When does the finite-range well r(1 − r)² first bind in four dimensions, ℓ = 0? Pointwise and averaged bounds

Take H = −∇² − g v(r) (ħ = 1, mass ½) in the continuum in four dimensions, with v(r) = r(1 − r)² for r < 1 and v = 0 beyond. Bound states with ℓ = 0 appear at g = g₁, g₂, …. Write the radial function at zero energy as f, and bound g₁ by iterating from f₀ = 1 − r²/2. Compare the start 1 − r⁴/3, and the case of ℓ = 1.

Bounds are rounded outwards (lower ones down, upper ones up), and Temple's parameter ρ is rounded down. Errors and gaps come from the printed numbers.

Let h = Gf be the bounded solution of −h″ − 3h′/r = v f on r ≤ 1 with h′(1) = −2h(1), which joins on to the radial function 1/r² outside. G has a positive kernel and eigenvalues 1/gⱼ, so g₁ lies between the extremes of f/Gf for any positive f (Collatz–Wielandt). Put fₙ₊₁ = Gfₙ.

v f₀ = r − 2r² + r³/2 + r⁴ − r⁵/2
f₁ = 1/70 − r³/15 + r⁴/12 − r⁵/70 − r⁶/48 + r⁷/126
f₀/f₁ has an interior minimum just above 69.9 at r ≈ 0.083, and has its maximum (1/2)/(19/5040) = 2520/19 ≈ 132.63 at r = 1.
v f₁ = r/70 − r²/35 + r³/70 − r⁴/15 + 13r⁵/60 − 26r⁶/105 + 51r⁷/560 + 89r⁸/2520 − 37r⁹/1008 + r¹⁰/126
f₂ = 283/1663200 − r³/1050 + r⁴/840 − r⁵/2450 + r⁶/720 − 13r⁷/3780 + 13r⁸/4200 − 17r⁹/18480 − 89r¹⁰/302400 + 37r¹¹/144144 − r¹²/21168
f₁/f₂ has its minimum (1/70)/(283/1663200) = 23760/283 ≈ 83.958 at r = 0, and has its maximum (19/5040)/(12193/302702400) = 1141140/12193 ≈ 93.590 at r = 1. Then f₃ and f₄ are found in the same way, but not written out.

G is symmetric, so aᵢ₊ⱼ = ∫₀¹ r³ v fᵢ fⱼ dr depends only on i + j, and each aₖ/aₖ₊₁ is a Rayleigh quotient above g₁.
a₀ = 1/5 − 1/3 + 1/4 − 1/12 − 1/20 + 1/44 = 1/165 ≈ 0.006060606
a₁ = 19969/302702400 ≈ 0.00006596908, a₀/a₁ = 1834560/19969 ≈ 91.87040
a₂ ≈ 7.3537446×10⁻⁷, a₁/a₂ ≈ 89.70815
a₃ ≈ 8.2322252×10⁻⁹, a₂/a₃ ≈ 89.32876
a₄ ≈ 9.2232598×10⁻¹¹, a₃/a₄ ≈ 89.25505

Temple's inequality needs a number ρ ≤ g₂. Here Tr G = ∫₀¹ r v dr/2 = 1/60 ≈ 0.016667, so g₁ ≤ a₁/a₂ ≤ 89.71 gives g₂ ≥ 1/(1/60 − 1/89.71) ≥ 181. With ρ = 181, g₁ ≥ (ρaₖ₊₁ − aₖ)/(ρaₖ₊₂ − aₖ₊₁) if the numerator is positive, and k = 0 gives about 0.00587980/0.0000671337. The row for fₙ gives the extremes of fₙ₋₁/fₙ, and then Temple's lower and Rayleigh's upper bound from the unrounded moments up to a₂ₙ, each pair with its relative gap.

iterate | least ratio | greatest | gap/g₁ | Temple | Rayleigh | gap/g₁
f₁ | 69.9 | 132.7 | 70% | 87.5 | 89.71 | 2.5%
f₂ | 83.9 | 93.6 | 11% | 89.183 | 89.256 | 0.082%
f₃ | 87.9 | 89.99 | 2.3% | 89.2342 | 89.23720 | 0.0034%
f₄ | 88.96 | 89.39 | 0.48% | 89.236327 | 89.236451 | 0.00014%

A validated node count gives 89.2364179 < g₁ < 89.2364180, and g₂ ≈ 434.0. Measured from the middle of that interval, the last step divided the least ratio's error by 4.8 and Rayleigh's by 24. Knowing g₂ ≥ 433 would raise Temple's bound at f₂ to 89.23591, and cut its error from 0.060% to 0.00057%.

Starting instead from f₀ = 1 − r⁴/3:
v f₀ = r − 2r² + r³ − r⁵/3 + 2r⁶/3 − r⁷/3
f₁ = 121/7560 − r³/15 + r⁴/12 − r⁵/35 + r⁷/189 − r⁸/120 + r⁹/297
f₀/f₁ has its minimum 1/(121/7560) = 7560/121 ≈ 62.479 at r = 0, and has its maximum (2/3)/(46/10395) = 3465/23 ≈ 150.65 at r = 1.
v f₁ = 121r/7560 − 121r²/3780 + 121r³/7560 − r⁴/15 + 13r⁵/60 − 11r⁶/42 + 59r⁷/420 − 22r⁸/945 − 143r⁹/7560 + 39r¹⁰/1540 − 179r¹¹/11880 + r¹²/297
f₂ = 12629/64864800 − 121r³/113400 + 121r⁴/90720 − 121r⁵/264600 + r⁶/720 − 13r⁷/3780 + 11r⁸/3360 − 59r⁹/41580 + 11r¹⁰/56700 + r¹¹/7560 − 13r¹²/86240 + 179r¹³/2316600 − r¹⁴/66528
f₁/f₂ has its minimum (121/7560)/(12629/64864800) = 1038180/12629 ≈ 82.206 at r = 0, and has its maximum (46/10395)/(65/1397088) = 30912/325 ≈ 95.114 at r = 1.
a₀ = 1/5 − 1/3 + 1/7 − 2/27 + 2/15 − 2/33 + 1/117 − 1/63 + 1/135 = 124/15015 ≈ 0.008258408
a₁ ≈ 0.00008784858, a₀/a₁ ≈ 94.00731
a₂ ≈ 9.752420×10⁻⁷, a₁/a₂ ≈ 90.07875
So a₁/a₂ gives g₁ ≤ 90.08, an error of 0.95% instead of 0.53%, and f₁/f₂ lies between 82.2 and 95.2, a gap of 15% instead of 11%.

For ℓ = 1, the radial function is r f, −h″ − 5h′/r = v f with h′(1) = −4h(1), and aᵢ₊ⱼ = ∫₀¹ r⁵ v fᵢ fⱼ dr. From f₀ = 1 − 2r²/3:
v f₀ = r − 2r² + r³/3 + 4r⁴/3 − 2r⁵/3
f₁ = 17/2520 − r³/21 + r⁴/16 − r⁵/135 − r⁶/45 + 2r⁷/231
f₀/f₁ has an interior minimum just above 148 at r ≈ 0.072, and has its maximum (1/3)/(109/166320) = 55440/109 ≈ 508.62 at r = 1. Then f₂ is found in the same way, but not written out.
a₀ = 1/7 − 1/4 − 1/27 + 4/15 − 8/99 − 2/27 + 4/117 = 323/180180 ≈ 0.001792652
a₁ = 79411/11578366800 ≈ 6.858567×10⁻⁶, a₀/a₁ = 20755980/79411 ≈ 261.3741
a₂ ≈ 2.8229770×10⁻⁸, a₁/a₂ ≈ 242.9551
a₃ ≈ 1.1857671×10⁻¹⁰, a₂/a₃ ≈ 238.0718
a₄ ≈ 5.0120857×10⁻¹³, a₃/a₄ ≈ 236.5816
Tr G² = 53/2540160 ≈ 0.000020865 and g₁ ≤ a₁/a₂ ≤ 243 allow ρ = 504. Temple's quotient at f₂ is about (3.15329×10⁻⁸)/(1.34032×10⁻¹⁰), so the moments give 235.26 ≤ g₁ ≤ 236.59, while f₁/f₂ lies between 196 and 275. These gaps are 0.56% and 33% of the node count's g₁ ≈ 235.9.